The low levels of Li₆HeH₈²⁷⁺ as a centred octahedron with a larger concentric cube

Nucleus 1 (charge 2) is at the origin; nuclei 2–7 (charge 3) are 0.8 from the origin along ±x, ±y and ±z; nuclei 8–15 (charge 1) are 1.2 from the origin along (±1,±1,±1). They are held fixed. An electron in ℝ³, at distances r₁, …, r₁₅ from them, has H = −½Δ − 2/r₁ − 3/r₂ − … − 3/r₇ − 1/r₈ − … − 1/r₁₅ in atomic units. Which levels lie below −19.845, and in what order?

Bounds are rounded outwards (lower ones down, upper ones up). Gaps come from the printed bounds.

The point group Oh makes the sites within {2–7} and {8–15} equivalent. Its 10 symmetry sectors are named here by a function that belongs to each, about the centroid, (s) being the invariant one; (x²−y²) is 2-fold, and (x,y,z) and (xy) are 3-fold. The second level of (s) is called 2(s). One s orbital on each of the 15 sites spans 3×(s), 2×(x,y,z), (xy), (x²−y²) and (xyz).

The table gives the distances Rᵢⱼ and, from their unrounded values, the potential of the other charges Zⱼ and ⟨H⟩ (rounded up) in each nucleus's own 1s orbital.
site | to 1 | to 2–7 | to 8–15 | Σ Zⱼ/Rᵢⱼ | 1s energy
1 | – | 0.8 (×6) | 1.2 (×8) | 29.2 | −28.5
2 | 0.8 | 1.13 (×4), 1.6 | 0.986 (×4), 1.79 (×4) | 21.3 | −25.6
8 | 1.2 | 0.986 (×3), 1.79 (×3) | 1.39 (×3), 1.96 (×3), 2.4 | 20.0 | −16.7

By Birman–Schwinger, the levels below −(6.3)²/2 are as many as the eigenvalues above 6.3 of Σ ZᵢPᵢₙ/n, where Zᵢ is site i's charge and Pᵢₙ projects on its shell n of Sturmians (hydrogen orbitals with exponent 6.3) in the inner product of −½Δ + 19.845. Past shell N, replacing 1/n by 0 can only lower that count, and by 1/(N+1) only raise it. The larger count is finite once 28/(N+1) < 6.3, from N = 4 on. Interval arithmetic gives these numbers of levels in each sector, and of states in all:
N | (s) | (x,y,z) | (xy) | (x²−y²) | others | states | time
2 | ≥0 | ≥0 | ≥0 | ≥0 | ≥0 | ≥0 | 10 ms
3 | ≥0 | ≥0 | ≥0 | ≥0 | ≥0 | ≥0 | 10 ms
4 | 1–5 | 0–5 | 0–2 | 0–3 | 0–3 | 1–39 | 60 ms
6 | 1–2 | 1–2 | 0–1 | 0–1 | 0 | 4–13 | 80 ms
8 | 2 | 1 | 1 | 1 | 0 | 10 | 0.2 s
So exactly 10 states, not counting spin, lie below −19.845.

Moving the exponent from 6.3 until a count changes encloses each level E.
level | N=4 (0.1 s) | N=8 (0.2 s) | N=14 (2.6 s) | functions | last gap/(−E)
1(s) | [−33.7, −23.6] | [−30.71, −30.47] | [−30.642, −30.607] | 455 | 0.1%
2(s) | [−29.9, −13.1] | [−23.12, −22.25] | [−22.899, −22.807] | 455 | 0.4%
1(x,y,z) | [−32.7, −17.7] | [−26.56, −25.90] | [−26.370, −26.287] | 1080 | 0.3%
1(xy) | [−24.3, −11.4] | [−20.69, −20.29] | [−20.6511, −20.6422] | 1004 | 0.04%
1(x²−y²) | [−32.5, −13.4] | [−24.4, −22.9] | [−24.02, −23.84] | 697 | 0.8%
Of 9 pairs of levels in different sectors, these columns order 0, 8 and 9. N = 14 proves 1(s) < 1(x,y,z) < 1(x²−y²) < 2(s) < 1(xy).

The first excitation, to 1(x,y,z), costs between 4.23 and 4.36.

With all lengths times 0.5, N = 14 gives 1(s) in [−55.290, −55.268], 1(x,y,z) in [−43.346, −43.310], 1(x²−y²) in [−34.122, −34.046], 2(s) in [−33.563, −33.547] and 1(xy) in [−31.0827, −31.0755]. So these levels have the same order at both sizes.